Ground-state phase diagram of the hard-core lattice gas on the square-octagon lattice

The infinite square-octagon lattice consists of the integer points (x, y) with exactly one coordinate divisible by 3, with metric R² = x² + y². Each site has an occupation n = 0 or 1, and H = Σ V nᵢnⱼ − Σ μ nᵢ, counting each pair once, with couplings labelled by symmetry class. No two particles may form a pair of class 1, 2 or 3.

class | R² | example | pairs per site
1 | 1 | (1,0) to (2,0) | 1/2
2 | 2 | (1,0) to (0,1) | 1
3 | 4 | (−1,0) to (1,0) | 1/2
4 | 5 | (2,0) to (0,1) | 2
5 | 8 | (2,0) to (0,2) | 1
6 | 9 | (−2,0) to (1,0) | 1

Bound the ground-state energy per site, E₀, for all real V₄, V₅, V₆ and μ.

With spatial averages θ = ⟨n⟩ and P = ⟨nᵢnⱼ⟩, the energy per site is E = −μθ + 2V₄P₄ + V₅P₅ + V₆P₆. An inequality that holds in every state of a small cluster can be averaged over all the cluster's symmetry images. That makes it a linear constraint on these moments in any configuration, periodic or not. Below, a, b, c, … are the values on a cluster's sites, in order, and brackets give the classes of their pairs.

On the 4-site cluster a (−2,0), b (1,0), c (0,1), d (0,2) [bc, cd excluded; ac, bd in class 4; ad in 5; ab in 6], the integer N = b+c+d−a has ⟨N⟩ = 2θ and ⟨N²⟩ = 4θ − 2P₅ − 2P₆, so N(N−1) ≥ 0 gives L₁ = θ − P₅ − P₆ ≥ 0.
On the 4-site cluster a (0,−1), b (−2,0), c (1,0), d (0,1) [ac, ad, cd excluded; ab, bd in 4; bc in 6], N = a−b+c+d has ⟨N⟩ = 2θ and ⟨N²⟩ = 4θ − 4P₄ − 2P₆, so N(N−1) ≥ 0 gives L₂ = θ − 2P₄ − P₆ ≥ 0.
On a (−1,0), b (1,0), c (2,0), d (0,2) [ab, bc excluded; ad, bd in 4; cd in 5; ac in 6], N = a+b+c−d has ⟨N⟩ = 2θ and ⟨N²⟩ = 4θ − 4P₄ − 2P₅ + 2P₆, so N(N−1) ≥ 0 gives L₃ = θ − 2P₄ − P₅ + P₆ ≥ 0.
On a (0,−1), b (−1,0), c (1,0), d (2,0), e (0,1) [ab, ac, ae, bc, be, cd, ce excluded; ad, de in 4; bd in 6], N = a+b+c+d+e has ⟨N⟩ = 5θ and ⟨N²⟩ = 5θ + 4P₄ + 2P₆, so (N−1)(N−2) ≥ 0 gives L₄ = 1 − 5θ + 2P₄ + P₆ ≥ 0.
On a (0,−1), b (−1,0), c (1,0), d (2,0), e (0,1), f (0,2) [ab, ac, ae, bc, be, cd, ce, ef excluded; ad, bf, cf, de in 4; df in 5; af, bd in 6], N = a+b+c+d+e+f has ⟨N⟩ = 6θ and ⟨N²⟩ = 6θ + 8P₄ + 2P₅ + 4P₆, so (N−1)(N−2) ≥ 0 gives L₅ = 1 − 6θ + 4P₄ + P₅ + 2P₆ ≥ 0.

These, with the obvious P₄ ≥ 0, P₅ ≥ 0 and P₆ ≥ 0, enclose a polytope with 6 vertices. As E is linear, its least value at a vertex bounds E₀ from below.

vertex | k with Lₖ = 0 | θ | P₄ | P₅ | P₆ | E
I | 1, 2, 4, 5 | 1/4 | 0 | 0 | 1/4 | (V₆ − μ)/4
II | 1, 2, 3 | 0 | 0 | 0 | 0 | 0
III | 2, 3, 4, 5 | 1/4 | 1/8 | 0 | 0 | (V₄ − μ)/4
IV | 1, 2, 3, 4 | 1/4 | 1/12 | 1/6 | 1/12 | (2V₄ + 2V₅ + V₆ − 3μ)/12
V | 5 | 1/6 | 0 | 0 | 0 | −μ/6
VI | 1, 3, 4, 5 | 1/5 | 0 | 1/5 | 0 | (V₅ − μ)/5

Periodic structures realize these:
I: particles only where y ≡ 2 mod 3 (4-site cell).
II: the empty lattice.
III: particles only at (2,0), (0,1), with periods (3,3), (3,−3) (8-site cell).
IV: particles only at (0,1), (2,3), (0,5), with periods (3,0), (0,9) (12-site cell).
V: particles only where y ≡ 1, 5 mod 9 (12-site cell).
VI: particles only at (4,0), (0,1), (2,3), (0,5), with periods (6,−3), (3,6) (20-site cell).

As all 6 are realized, the bound is always exact. A realized vertex is a ground state wherever no adjacent vertex (in brackets) is lower, for example:
IV: V₆ ≥ V₄ + V₅ (I), 3μ ≥ 2V₄ + 2V₅ + V₆ (II), V₄ ≥ 2V₅ + V₆ (III), 2V₅ + 3μ ≥ 10V₄ + 5V₆ (VI).
V: 3V₆ ≥ μ (I), μ ≥ 0 (II), 3V₄ ≥ μ (III), 6V₅ ≥ μ (VI).
VI: 5V₆ ≥ 4V₅ + μ (I), μ ≥ V₅ (II), 5V₄ ≥ 4V₅ + μ (III), 10V₄ + 5V₆ ≥ 2V₅ + 3μ (IV), μ ≥ 6V₅ (V).

The last table starts from the box in which each moment has its own range, and admits the Lₖ by cluster size. It counts the region's vertices and those that a structure realizes. The searches whose results were kept took 0.02 s, with candidate clusters and inequalities already listed.

inequalities | vertices | realized | relative volume
none | 16 | 1 | 11500
up to 4 sites | 6 | 1 | 400
up to 5 sites | 6 | 5 | 1.10
up to 6 sites | 6 | 6 | 1.00